Randomly frozen atoms in a harmonic diamond chain: the zero-point energy

Atoms of mass 1 on the infinite diamond chain (each hub A is linked to the next through two B sites, which share a rung) have one displacement x each. An A site (1/3 of all) has 4 side bonds, and a B site has 2 side bonds and 1 rung bond. A bond costs ½K(x_i − x_j)², with K = 1 (side) and 2 (rung), and each site has a tether x². Independently, with probability 1/2, each A atom is frozen in place.
Bound the quantum ground-state energy per atom, e, with ħ = 1.

Bounds and ranges are rounded outwards (lower ends down, upper ends up). Gaps come from the printed bounds.

Let ξ = 1 or 0 be the factor on an A atom's inverse mass, so that ξ_k = ⟨ξᵏ⟩ = 1/2 for every k ≥ 1. With D the force-constant matrix in mass-weighted coordinates, e = ½ tr √D per atom. This is 1.1962 to 1.1963 if every ξ = 1. It is jointly concave in the ξ's and, as a trace norm, jointly convex in their square roots. By Jensen's inequality, the uniform crystal with ξ = 1/2 gives e ≤ 1.0794, and that with ξ = 1/4 = ⟨√ξ⟩² gives e ≥ 0.9973.

At most μ₀ = 5/6 mode per atom can have ω > 0. The moments μ_k = tr Dᵏ per atom are sums over closed walks on the atoms. Staying has the weight 6/m on A and 6/m on B, and stepping along a bond −K/m. Using one A atom j times brings a factor ξ_j:
μ₁ = 4 + 2ξ₁ = 5
μ₂ = 80/3 + (8/3)ξ₁ + 12ξ₂ = 34
μ₃ = 192 + 16ξ₁ + 24ξ₂ + 72ξ₃ = 248
μ₄ = 4352/3 + (256/3)ξ₁ + (416/3)ξ₂ + (16/3)ξ₁² + 192ξ₃ + 432ξ₄ = 1876

Now 2e sums ω over the modes, and μ_k sums ω²ᵏ. By Hölder's inequality, e ≤ ½√(μ₀μ₁) ≤ 1.0207 and e ≥ ½√(μ₁³/μ₂) ≥ 0.9587. Polynomials that are nonnegative for ω ≥ 0 and have no odd power beyond ω, summed over the modes, do better:
(ω − 2)²(ω − 3)²(ω² + 10ω + 31) = ω⁶ − 32ω⁴ + 583ω² − 1500ω + 1116 ≥ 0, so 3000e ≤ 1116μ₀ + 583μ₁ − 32μ₂ + μ₃, or e ≤ 1.0017.
ω(ω − 2)²(ω − 3)²(31ω³ + 310ω² + 1111ω + 1500) = 31ω⁸ − 842ω⁶ + 8623ω⁴ − 50004ω² + 54000ω ≥ 0, so 108000e ≥ 50004μ₁ − 8623μ₂ + 842μ₃ − 31μ₄, or e ≥ 0.9953.

Such polynomials with n double roots need the moments up to μ_2n, and the best roots are Gauss nodes. The moments are exact, from an expansion in the fluctuations of ξ with the listed number of terms.
n | μ_2n/μ_(2n−1) | terms | e ≥ | e ≤ | gap/upper bound | seconds from n − 1 to n
2 | 7.56 | 91 | 0.99862 | 1.00103 | 0.24% | 0.003
3 | 7.79 | 183 | 1.00036 | 1.00068 | 0.032% | 0.003
4 | 7.86 | 337 | 1.000634 | 1.000648 | 0.0014% | 0.004
5 | 7.89 | 565 | 1.000644 | 1.000647 | 0.00030% | 0.006
In all, 1.000644 ≤ e ≤ 1.000647.

At other probabilities, with n = 15:
probability | μ₁ | μ₂ | e ≥ | e ≤
0.1 | 5.8 | 598/15 | 1.157180 | 1.157181
0.25 | 5.5 | 113/3 | 1.098500 | 1.098501
0.75 | 4.5 | 91/3 | 0.902725 | 0.902726
0.9 | 4.2 | 422/15 | 0.843940 | 0.843941